Casimir bounds for Fe₈ as a sulfide-bridged cube

All 8 sites are Fe²⁺ (s = 2). H = Σ J Sᵢ·Sⱼ over 12 bonds (model values, cm⁻¹):
J = 100 on 1–2, 1–4, 1–5, 2–3, 2–6, 3–4, 3–7, 4–8, 5–6, 5–8, 6–7, 7–8
Bound E₀, the lowest of its 390,625 energies, by splitting H into solvable pieces.

Bounds are rounded outwards (lower ones down, upper ones up). Gaps, the slack and its shares come from the printed numbers.

If H is a sum of pieces, E₀ is at least the sum of their lowest eigenvalues. S(A) sums the spins on the sites A, so S(A)² = Σ s(s+1) + 2Σ Sᵢ·Sⱼ. Two such spins of sizes a and b, coupled to c (written a ⊗ b → c), have S(A)·S(B) = [c(c+1) − a(a+1) − b(b+1)]/2. Images are under the 48 symmetries generated by (1 2)(3 4)(5 6)(7 8), (1 2)(3 5)(4 6)(7 8) and (1 4 3 2)(5 8 7 6).

Minimizing each bond, E₀ ≥ −12×100×2×(2 + 1) = −7200. That would need S₁·S(2,4,5) = −3×6 = −18, below its minimum −14.

A star is a site with some of its neighbours. A linear program shares the couplings among stars:
  50 S₁·S(2,4,5) ≥ −50×2×(6 + 1) = −700 [8 images]
Pairs in several pieces get their full J: 2×50 = 100 on 1–2 (and pairs equivalent by symmetry). So E₀ ≥ −8×700 = −5600. Bicliques such as S(1,3)·S(2,4) gain nothing.

Any state's mean energy bounds E₀ from above. A collinear state with 2, 4, 5, 7 down satisfies every bond and gives −12×400 = −4800. In a coupled state Sᵢ acts as gᵢS(A) (projection theorem), with g = 1 at first. Joining A to B adds the energy K times the product S(A)·S(B), where K = Σ J gᵢgⱼ over the bonds between them:
  Align S(1,6,8) to 6: g = 1/3.
  Align S(2,4,7) to 6: g = 1/3.
  S(2,4,7) with S₃, 6 ⊗ 2 → 4: product (20 − 42 − 6)/2 = −14, K = 3×100×(1/3) = 100, energy −1400; g scales by (42 − 14)/20 = 7/5 and −2/5.
  S(2,3,4,7) with S₅, 4 ⊗ 2 → 6: product (42 − 20 − 6)/2 = 8, K = 0, energy 0; g scales by (20 + 8)/42 = 2/3 and 1/3.
  S(1,6,8) with S(2,3,4,5,7), 6 ⊗ 6 → 0: product (0 − 42 − 42)/2 = −42, K = 6×100×(14/45)×(1/3) + 3×100×(1/3)×(1/3) = 860/9, energy −12040/3.
So E₀ ≤ −1400 − 12040/3 = −16240/3, with S = 0.

method | certified E₀ | relative gap to −5509.6
12 bonds | ≥ −7200.0 | 31%
+ 32 stars | ≥ −5600.0 | 1.6%
+ 6 bicliques | ≥ −5600.0 | 1.6%
+ mixtures of S(A)², S(B)², S(A)·S(B) (<0.1 s) | ≥ −5600.0 | 1.6%
SDP, ⟨O†O⟩ ≥ 0 for O linear in the spins (3 moments, <0.1 s) | ≥ −7200.1 | 31%
SDP, O quadratic (24 moments, <0.1 s) | ≥ −5516.4 | 0.12%
collinear | ≤ −4800.0 | 13%
coupled | ≤ −5413.3 | 1.7%
matrix-product state (80 multiplets kept, S = 0, 0.5 s) | ≤ −5509.6 | 0

Uncertified ⟨Sᵢ·Sⱼ⟩, averaged over images, in the matrix-product state (coupled state in brackets): −4.59 (−4.51) on 1–2. The last split's slack, −5509.6 + 5600 = 90.4, divides among its pieces by how far their means in that state (from unrounded correlations) exceed their minima:
piece | mean | minimum | share with images
50 S₁·S(2,4,5) | −688.7 | −700 | 100%